Is there a bond in the 2pπ state of an electron and the charges 0.8 and 0.6?

An electron in ℝ³ has H = −½Δ − 0.8/r_A − 0.6/r_B in atomic units, with A and B fixed R apart. In ξ = (r_A+r_B)/R and η = (r_B−r_A)/R, the level that becomes 2p in the united atom, 2pπ, has axial angular momentum m = 1, no node in ξ and no node in η. With its energy E(R), does W = E + 0.48/R have a well, or dip under its limit at infinite R?

Bounds are rounded outwards (lower ones down, upper ones up), with the well's depth and R²E rounded down, distances after "good to" up, and chords' coefficients to the nearest. The percentage comes from the printed numbers.

At large R, 2pπ becomes A's n = 2 parabolic state with n₁ = 0, n₂ = 0, at −2/25. There W ≈ −2/25 − 3/(25R) + 45/(8R³) (uncertified), which attracts at long range through the charges 0.6 and −0.2 of the fragments.

With E = −2p²/R², 2r_Ar_B(H−E) is the sum of X = −∂(ξ²−1)∂ + 1/(ξ²−1) + p²(ξ²−1) − 1.4Rξ on ξ > 1 and Y = −∂(1−η²)∂ + 1/(1−η²) + p²(1−η²) − 0.2Rη on |η| < 1. X's lowest eigenvalue α and Y's lowest β grow with p and cancel at the level, so 2pπ lies above a trial energy exactly when α + β > 0 there. On Laguerre and Legendre series, X and Y are diagonal plus a sum of squares. Dropping the squares beyond a cut gives exact floors under α and β, and zeroing the coefficients beyond it gives ceilings.
An uncertified scan of the curve suggests three distances, and their energies the trial value W = −0.092, where p² = 0.24R + 0.046R²:
R = 6, p² ≈ 3.0960: α ≥ −4.27 and β ≥ 4.32, so α + β ≥ 0.05.
R = 8, p² ≈ 4.8640: α ≤ −5.62 and β ≤ 5.56, so α + β ≤ −0.06.
R = 10, p² ≈ 7.0000: α ≥ −6.90 and β ≥ 6.92, so α + β ≥ 0.02.
So W is under −0.092 at 8 but above it at 6 and 10, and has a minimum between. Shorter cuts at N Laguerre and L Legendre terms show how many that takes:
N | L | W(6) ≥ | W(8) ≤ | W(10) ≥ | well? | time
2 | 2 | −0.1686 | −0.0906 | −0.2051 | undecided | 4 ms
2 | 4 | −0.0910 | −0.0928 | −0.0941 | undecided | 3 ms
2 | 6 | −0.0907 | −0.0929 | −0.0917 | yes | 4 ms

Closer triples narrow it. W(7.8) is at least 2.0×10⁻⁵ under W(7.6) and 1.4×10⁻⁵ under W(8). W(7.82) is at least 6.4×10⁻⁸ under W(7.8) and 2.7×10⁻⁷ under W(7.84). W(7.814) is at least 1.3×10⁻⁹ under W(7.812) and 2.1×10⁻⁹ under W(7.816). So a minimum lies within 0.002 of 7.814, where W ≤ −0.09292.

Here are more enclosures along 2pπ. The kinetic energy T, and W's slope, which the virial theorem gives as −(W+T)/R from unrounded values, are uncertified.
R | E | W + 2/25 | T | slope
4.7 | [−0.1854, −0.1853] | [−0.0033, −0.0031] | 0.127 | −0.0094
6.3 | [−0.1677, −0.1676] | [−0.0116, −0.0114] | 0.106 | −0.0023
7.8 | [−0.1545, −0.1544] | [−0.0130, −0.0128] | 0.0930 | −1×10⁻⁵
9.8 | [−0.1409, −0.1408] | [−0.0120, −0.0118] | 0.0835 | 0.00086
13 | [−0.1260, −0.1259] | [−0.0091, −0.0089] | 0.0791 | 0.00077
20 | [−0.1098, −0.1097] | [−0.0058, −0.0057] | 0.0801 | 0.00028
30 | [−0.0999, −0.0998] | [−0.0039, −0.0038] | 0.0802 | 0.00012

To cover the gaps between these points, note that the product RE falls as R grows, with slope −T. So a floor under E at R keeps W ≥ −0.105 inwards as far as (RE + 0.48)/(−0.105):
E(30) ≥ −0.0999 gives RW ≥ −2.517, good to 24.
E(24) ≥ −0.105 gives RW ≥ −2.04, good to 19.5.
E(19.5) ≥ −0.111 gives RW ≥ −1.6845, good to 16.1.
E(16.1) ≥ −0.117 gives RW ≥ −1.4037, good to 13.4.
E(13.4) ≥ −0.125 gives RW ≥ −1.195, good to 11.4.
E(11.4) ≥ −0.133 gives RW ≥ −1.0362, good to 9.9.
E(9.9) ≥ −0.141 gives RW ≥ −0.9159, good to 8.8.
E(8.8) ≥ −0.148 gives RW ≥ −0.8224, good to 7.84.
E(7.84) ≥ −0.155 gives RW ≥ −0.7352, good to 7.01.
E(7.01) ≥ −0.162 gives RW ≥ −0.65562, good to 6.25.
E(6.25) ≥ −0.169 gives RW ≥ −0.57625, good to 5.49.
E(5.49) ≥ −0.177 gives RW ≥ −0.49173, good to 4.69.
E(4.69) ≥ −0.186 gives RW ≥ −0.39234, good to 3.74.
E(3.74) ≥ −0.198 gives RW ≥ −0.26052, good to 2.5.
E(2.5) ≥ −0.217 gives RW ≥ −0.0625, good to 0.6.
E(0.6) ≥ −0.243 gives RW ≥ 0.3342, good to 0.
That is 16 steps. W ≥ −0.095 takes 42 steps (0.3 s). W ≥ −0.0933 takes 100 steps (0.7 s).

As the lowest level of its symmetry, 2pπ also has a concave R²E, since in lengths scaled by R it is the minimum of expectation values that are linear in R. So its chords are floors. W ≥ −0.095 takes 8 chords, among them (coefficients rounded)
2 to 5: R²E from −0.897 to −4.543, so W ≥ 1.53367/R² − 0.735333/R ≥ −0.0882
5 to 7: R²E from −4.543 to −7.9, so W ≥ 3.8495/R² − 1.1985/R ≥ −0.0933
7 to 8: R²E from −7.9 to −9.79, so W ≥ 5.33/R² − 1.41/R ≥ −0.0933
8 to 10: R²E from −9.79 to −13.97, so W ≥ 6.93/R² − 1.61/R ≥ −0.0936
10 to 15: R²E from −13.97 to −26.94, so W ≥ 11.97/R² − 2.114/R ≥ −0.0934
The closer floor −0.09296 takes 14 chords.

So the least W for R ≤ 30 is in [−0.09296, −0.09292], a gap of 0.31% of the depth 0.0129 that comes next. 2pπ is bound by at least 0.0129 hartree (0.35 eV) against −2/25. Multiplying both charges by t, at R/t, multiplies E by t² and the repulsion by t³, so it stays bound for t < 1 + 0.0129×7.814/0.48, which is at least 1.21.